Temple's bound for the bare nuclei of AlH₂ with one electron, AlH₂¹⁴⁺

Nuclei 1–3, of charges 1, 13, 1, are fixed in the xy plane with R₁₂ = 3, R₂₃ = 3 and an angle of 118° at 2, which the x axis bisects. An electron in ℝ³, at distances r₁, r₂, r₃ from them, has H = −½Δ − 1/r₁ − 13/r₂ − 1/r₃ in atomic units. We enclose its ground energy E from a trial function's mean ⟨H⟩ and variance σ².

Bounds are rounded outwards (lower ones down, upper ones up), and gaps come from the printed numbers. Each basis's ⟨H⟩ and Eckart's numerator are rounded up, and ρ and Eckart's denominator down.

The point group C₂v makes the sites within {1,3} equivalent. The distances, which the sums use unrounded, are
site | to 1 | to 2 | to 3 | others' charge/distance, summed | ⟨H⟩ in its 1s orbital
1 | 0 | 3 | 5.14 | 4.53 | −4.98
2 | 3 | 0 | 3 | 0.667 | −85.2

The ground state has no node, so the group leaves it unchanged, and all trial functions below are invariant too. If ρ is at most the next level of that symmetry, then ⟨(H−E)(H−ρ)⟩ ≥ 0, so E ≥ ⟨H⟩ − σ²/(ρ − ⟨H⟩) once ⟨H⟩ < ρ. Birman–Schwinger with N Sturmian shells on each of the 3 sites and a bounded tail certifies these floors under the first three such levels:
N | lowest | second | third | time
2 | −93.4 | −25.7 | −25.7 | 10 ms
4 | −89.8 | −23.9 | −23.9 | 10 ms
6 | −88.3 | −23.1 | −23.1 | 20 ms
8 | −87.5 | −22.6 | −22.6 | 60 ms
12 | −86.6 | −22.3 | −22.2 | 0.4 s
17 | −85.96 | −22.06 | −21.94 | 4.8 s
So take ρ = −22.1.

As a first trial function u, add up
2e^(−15r₂²) + 10e^(−80r₂²) + 7e^(−500r₂²).
With T = −½Δ and V = T − H, normalized u has ⟨T⟩ = 87.5, ⟨V⟩ = 171.4, ‖Tu‖² = 26620, 2⟨Tu,Vu⟩ = 67907 and ⟨V²⟩ = 55313. So ⟨H⟩ is in [−84.0, −83.9] and σ² = ‖Hu‖² − ⟨H⟩² ≈ 26620 − 67907 + 55313 − 7047, from unrounded integrals, is at most 6980, which gives E ≥ −84.0 − 6980/61.8 ≥ −197.

Now give each site Gaussians with exponents 4×2.5ʲ, j = 0–31 for s, 1–10 for p, 1–6 for d and 2–4 for f, and keep their combinations of that symmetry; the interval integrals take 1.0 s. Temple uses the Ritz vector, and Lehmann's bound is Temple's maximized over the basis, which grows in j or in angular momentum, whichever gives the smaller σ². The split is the percentage of σ² within 0.01 of a site, from 0.01 to 0.1, and beyond 0.1 (uncertified).
basis | size | ⟨H⟩ | σ² ≤ | split | Temple | Lehmann | its gap/(−E)
s, j≤3 | 8 | −77.48 | 7165 | 42/52/6 | −206.9 | −88.6 | 13%
s, j≤6 | 14 | −84.93 | 5236 | 89/11/<1 | −168.3 | −88.4 | 4.1%
s, j≤10 | 22 | −85.16 | 1045 | 100/<1/<1 | −101.8 | −88.0 | 3.3%
s, j≤15 | 32 | −85.16 | 110 | 100/<1/<1 | −87.0 | −86.3 | 1.3%
s, j≤20 | 42 | −85.166 | 11.3 | 99/<1/1 | −85.35 | −85.34 | 0.20%
s, j≤25 | 52 | −85.1665 | 1.21 | 93/1/6 | −85.186 | −85.186 | 0.023%
s, j≤31 | 64 | −85.16652 | 0.160 | 48/9/43 | −85.1691 | −85.1690 | 0.0029%
sp, j≤31 | 94 | −85.16652 | 0.160 | 48/9/43 | −85.1691 | −85.1690 | 0.0029%
spd, j≤31 | 124 | −85.16652 | 0.160 | 48/9/43 | −85.1691 | −85.1690 | 0.0029%
spdf, j≤31 | 142 | −85.16652 | 0.160 | 48/9/43 | −85.1691 | −85.1690 | 0.0029%
In the last row Temple's bound is 0.160/63.1 ≈ 0.0025 under ⟨H⟩, and beats the Sturmian floor −85.96.

Raising the top exponent from 3.7×10⁶ to 3.6×10⁸ divides σ² by 9.7 and lifts Temple's bound by 1.7, while the unrounded ⟨H⟩ moves by 1×10⁻⁶. In the row s, j≤3, Lehmann's vector cuts Temple's error, measured from −85.16652, 35-fold although only 14% of it is the wanted state; 86% is the last row's second Ritz state, at −21.7.

Leaving out some of the 142 functions moves the two unrounded bounds as follows:
left out | ⟨H⟩ rises by | Lehmann falls by
j>10 | 0.0010 | 2.8
exponents up to 10 | 0.14 | 0.031
p | 1.0×10⁻⁶ | 2.0×10⁻⁷
d | <10⁻⁸ | <10⁻⁸
f | <10⁻⁸ | <10⁻⁸
those on {1,3} | <10⁻⁸ | <10⁻⁸
those on {2} | 83 | no bound is left

With ρ = −25.7 from N = 2, Temple's last gap would be 0.0027 in place of 0.0025. Lehmann's method can't use the third floor, −22.0, as the second Ritz value, −21.70, isn't clearly under it. By Eckart's inequality, at most (⟨H⟩ − E)/(ρ − E) ≤ 0.0025/63.0 ≤ 4.0×10⁻⁵ of the last Ritz vector's squared norm lies outside the true state. Altogether −85.169 ≤ E ≤ −85.16652.